From density inequalities to an energy bound: the actinium atom

The actinium atom has 89 electrons and a fixed nucleus, with H = Σᵢ(−½∇ᵢ² − 89/rᵢ) + W (continuum, nonrelativistic, atomic units), where W sums 1/rᵢⱼ over 3916 pairs. A state with density ρ has kinetic energy T ≥ K∫ρ^(5/3) with K = 2.235 (Lieb–Thirring, with Frank, Hundertmark, Jex and Nam's constant), and ⟨W⟩ ≥ D(ρ) − C∫ρ^(4/3) with C = 1.68 (Lieb–Oxford), where D is the Hartree energy. Use them to bound Ac's lowest energy E.

Bounds are rounded outwards (lower ones down, upper ones up). Gaps and percentages come from the printed numbers.

The Hartree–Fock determinant [Rn] 6d² 7s ⁴F gives E ≤ −23722. It has T = 23722 against K∫ρ^(5/3) = 17646, and a repulsion 409 below its Hartree energy against the allowance C∫ρ^(4/3) = 895 (ρ spherically averaged). So Lieb–Thirring gives away 6076, or 26% of T, and Lieb–Oxford 486.

Without W, Lieb–Thirring gives E ≥ −1.471 × 89² × 89^(1/3) ≥ −52023, where the exact shells give −89²(2/2 + 8/8 + 18/18 + 32/32 + 29/50) ≥ −36279. To keep W, use D(ρ) ≥ ∫Vρ − D(σ), which drops D(ρ − σ) ≥ 0. Here σ is a sum of Gaussians of charges q and radii a, with the potential V = Σq erf(r/a)/r. Then E ≥ 89μ − D(σ) + ∫min[Kρ^(5/3) − Cρ^(4/3) − (89/r − V + μ)ρ], minimized over ρ at each point. With (q, a) = (2.6, 0.012), (14.1, 0.057), (35.2, 0.19), (34.7, 0.61) and μ = −1.4, E ≥ −36112. That beats the bare shells by 167.

Instead, apply Lieb–Thirring only to a share ε of T, just to tame the concave term, and keep the rest exact. As f(ρ) = εKρ^(5/3) − Cρ^(4/3) ≥ −C²ρ/(4εK), that costs about εT + 89C²/(4εK) = 23722ε + 28.1/ε, which suggests ε ≈ 0.034. The full bound is best at ε = 0.034, which leaves 89 electrons in h = −0.483∇² − 89/r + V − C²/(0.136K), a shift of about 9.29. Then (q, a) = (1.3, 0.0097), (5.7, 0.039), (16.1, 0.11), (38.1, 0.31), (25.4, 1.1) gives D(σ) ≤ 9377.12 (the unrounded sum of self-energies near 69.5, 332, 940, 1868, 234 and cross terms near 208, 214, 180, 33.9, 887, 784, 148, 2104, 417, 955) and, per electron, the lower bounds 1s² −3539.56, 2s² −611.51, 2p⁶ −589.80, 3s² −156.86, 3p⁶ −146.63, 3d¹⁰ −127.78, 4s² −44.49, 4p⁶ −39.94, 4d¹⁰ −31.55, 4f¹⁴ −20.02, 5s² −16.72, 5p⁶ −15.03, 5d¹⁰ −12.14, 6s² −10.26, 6p⁶ −9.93, 7s² −9.66, 6d −9.61, so E ≥ −15590.69 − 9377.12 ≥ −24968.

A better line under f is a tangent to its convex envelope g, taken at the local value of σ: f(ρ) ≥ g(σ) + g′(σ)(ρ − σ). For ε = 0.05, g = f above ρ = (C/(2εK))³ = 425, where the determinant has about 23 electrons. Now h = −0.475∇² − 89/r + V + g′(σ), with (q, a) = (0.19, 0.0052), (1.3, 0.012), (5.6, 0.041), (16.1, 0.11), (38.5, 0.31), (24.9, 1.1). The tables give its terms at a few radii (adding V's parts as rounded), and then its filled levels beside the unscreened ones.

r | σ | V | g′(σ)
0.01 | 89600 | 19 + 99 + 151 + 165 + 140 + 26 = 600 | 273
0.03 | 11100 | 6 + 43 + 131 + 161 + 140 + 26 = 507 | 42.7
0.1 | 1200 | 2 + 13 + 56 + 129 + 135 + 25 = 360 | −2.77
0.3 | 95.4 | 0.6 + 4.3 + 18.7 + 53.7 + 106.4 + 24.9 = 208.6 | −6.31
1 | 1.48 | 0.2 + 1.3 + 5.6 + 16.1 + 38.5 + 20.0 = 81.7 | −6.31
3 | 0.00198 | 0.06 + 0.43 + 1.87 + 5.37 + 12.83 + 8.30 = 28.86 | −6.31
10 | under 0.001 | 0.02 + 0.13 + 0.56 + 1.61 + 3.85 + 2.49 = 8.66 | −6.31

subshell | electrons | −89²/(1.9n²) | determinant's orbital energy | level ≥
1s | 2 | −4169 | −3470 | −3387.63
2s | 2 | −1042 | −603 | −591.77
2p | 6 | −1042 | −582 | −573.08
3s | 2 | −463 | −153 | −151.60
3p | 6 | −463 | −142 | −142.46
3d | 10 | −463 | −123 | −125.31
4s | 2 | −261 | −38.9 | −40.97
4p | 6 | −261 | −34.2 | −36.72
4d | 10 | −261 | −25.5 | −28.73
4f | 14 | −261 | −13.5 | −17.55
5s | 2 | −167 | −8.78 | −13.64
5p | 6 | −167 | −6.92 | −12.04
5d | 10 | −167 | −3.64 | −9.23
6s | 2 | −116 | −1.46 | −7.30
6p | 6 | −116 | −0.877 | −6.97
7s | 2 | −85.1 | −0.155 | −6.69
6d | 1 | −116 | −0.211 | −6.65

With D(σ) ≤ 9440.30 (the unrounded sum of self-energies near 2.77, 56.2, 305, 940, 1908, 225 and cross terms near 21.3, 29.1, 31.3, 26.6, 4.85, 192, 213, 182, 33.2, 867, 778, 143, 2126, 409, 947) and ∫[σg′(σ) − g(σ)] ≤ 362.71, E ≥ −14911.87 − 9440.30 − 362.71 ≥ −24715. Other shares, with σ refitted, give:

ε | constant shift: E ≥ | tangent: E ≥ | gain
0.01 | −26366 | −26361 | 5
0.03 | −24978 | −24837 | 141
0.1 | −26192 | −24911 | 1281
0.2 | −29291 | −25559 | 3732

Evaluating each step in the determinant splits the gap (uncertified):

step | constant, ε = 0.034 | tangent, ε = 0.05
Lieb–Oxford | 486 | 486
Lieb–Thirring on εT | 207 | 304
replacing f by a line | 531 | 188
D(ρ − σ) | 5 | 5
the rest (orbital relaxation, mesh and rounding) | 17 | 10

The pointwise, constant and tangent bounds miss the determinant by 52%, 5.3% and 4.2% of its energy. In the last, Lieb–Oxford causes 49% of the gap. The bound −24715 closes 92% of the bare shells' gap. Onsager's smearing, which needs no share of T, gives the best bound, E ≥ −24120. The pointwise, constant and tangent bounds took 0.5, 1 and 7 seconds, but the constant one started from the σ of Onsager's bound, which took 6.